A ring of 26 squares around 1/2 of a flux quantum

· · A B C D E ·
· · F G H I J K
· · L ○ M N O ·
· · P ○ ○ Q · ·
· · R S ○ T · ·
U V W X Y Z · ·

A flux f = 1/2 threads the hole ○, and the lettered unit squares are field-free, with Neumann walls. Bound the lowest eigenvalue λ₁ of the continuum magnetic Laplacian.

Bounds, including those on the difference between two levels, are rounded outwards (lower ones down, upper ones up). Gaps and that difference come from the printed bounds.

For an upper bound, let ψ have constant modulus, and let its phase change only across the strips from the hole to the outside: L, P, Q, T and Y of length 1; BG, RS and SX of length 2; CHM and MNO of length 3. They cross at right angles in M and S, and add like resistors, to Σ1/length = 43/6, so λ₁ ≤ π²/(26×43/6) ≤ 0.0530.

From below, split ψ into its means on the squares and a remainder, which costs at least π². That gives 1/λ₁ ≤ 1/a + 1/π², where a is the lowest level of the squares' graph Laplacian, with the phase π on XY. Less 0.0251, that matrix has these Gaussian pivots:

square | neighbours | diagonal | pivot
A | B F | 1.9749 | 1.975
B | A C G | 2.9749 | 2.469
C | B D H | 2.9749 | 2.570
D | C E I | 2.9749 | 2.586
E | D J | 1.9749 | 1.588
F | A G L | 2.9749 | 2.345
G | B F H | 2.9749 | 1.835
H | C G I M | 3.9749 | 2.675
I | D H J N | 3.9749 | 2.901
J | E I K O | 3.9749 | 2.749
K | J | 0.9749 | 0.611
L | F P | 1.9749 | 1.305
M | H N | 1.9749 | 1.453
N | I M O Q | 3.9749 | 2.430
O | J N | 1.9749 | 0.553
P | L R | 1.9749 | 1.087
Q | N T | 1.9749 | 0.862
R | P S W | 2.9749 | 1.956
S | R X | 1.9749 | 1.464
T | Q Z | 1.9749 | 0.736
U | V | 0.9749 | 0.975
V | U W | 1.9749 | 0.949
W | R V X | 2.9749 | 1.157
X | S W Y | 2.9749 | 0.610
Y | X Z | 1.9749 | 0.336
Z | T Y | 1.9749 | 0.0089

All 26 are positive, so a > 0.0251 and λ₁ ≥ 0.0250. On Crouzeix–Raviart triangles of diameter h:

h | edges | Liu's bound | linear Ritz | gap/Ritz | time
1 | 175 | 0.0273 | 0.0330 | 17% | 20 ms
1/2 | 662 | 0.0286 | 0.0310 | 7.7% | 40 ms
1/4 | 2572 | 0.02928 | 0.03018 | 3.0% | 80 ms
1/8 | 10136 | 0.02953 | 0.02990 | 1.2% | 0.4 s

Given Liu's bound on a higher level, Lehmann–Goerisch with quartic elements encloses two.

f | graph bound | given | λ₁ | λ₂ | strips' bound
1/12 | 0.000954 | λ₃ ≥ 0.297 | 0.001124 to 0.001125 | 0.09618 to 0.09619 | π²/6708 ≤ 0.00148
1/6 | 0.00377 | λ₃ ≥ 0.301 | 0.004458 to 0.004459 | 0.08914 to 0.08916 | π²/1677 ≤ 0.00589
1/4 | 0.00837 | λ₃ ≥ 0.307 | 0.009861 to 0.009862 | 0.07901 to 0.07902 | 3π²/2236 ≤ 0.0133
1/3 | 0.0143 | λ₃ ≥ 0.311 | 0.01701 to 0.01702 | 0.06745 to 0.06747 | 4π²/1677 ≤ 0.0236
5/12 | 0.0210 | λ₃ ≥ 0.314 | 0.02497 to 0.02498 | 0.05644 to 0.05645 | 25π²/6708 ≤ 0.0368
1/2 | 0.0250 | λ₃ ≥ 0.316 | 0.02971 to 0.02972 | 0.05062 to 0.05063 | 3π²/559 ≤ 0.0530

At f = 1/2 they avoid crossing by 0.0209 to 0.0210, and the lower quartic state has these probabilities, in percent and uncertified:

  ·   · 5.6 6.0 6.4 6.8 7.0   ·
  ·   · 4.8 5.6 6.2 6.5 6.8 7.1
  ·   · 3.2   ○ 5.9 5.7 6.3   ·
  ·   · 1.5   ○   ○ 3.8   ·   ·
  ·   · 0.6 0.2   ○ 1.9   ·   ·
0.4 0.4 0.3 0.1 0.2 0.7   ·   ·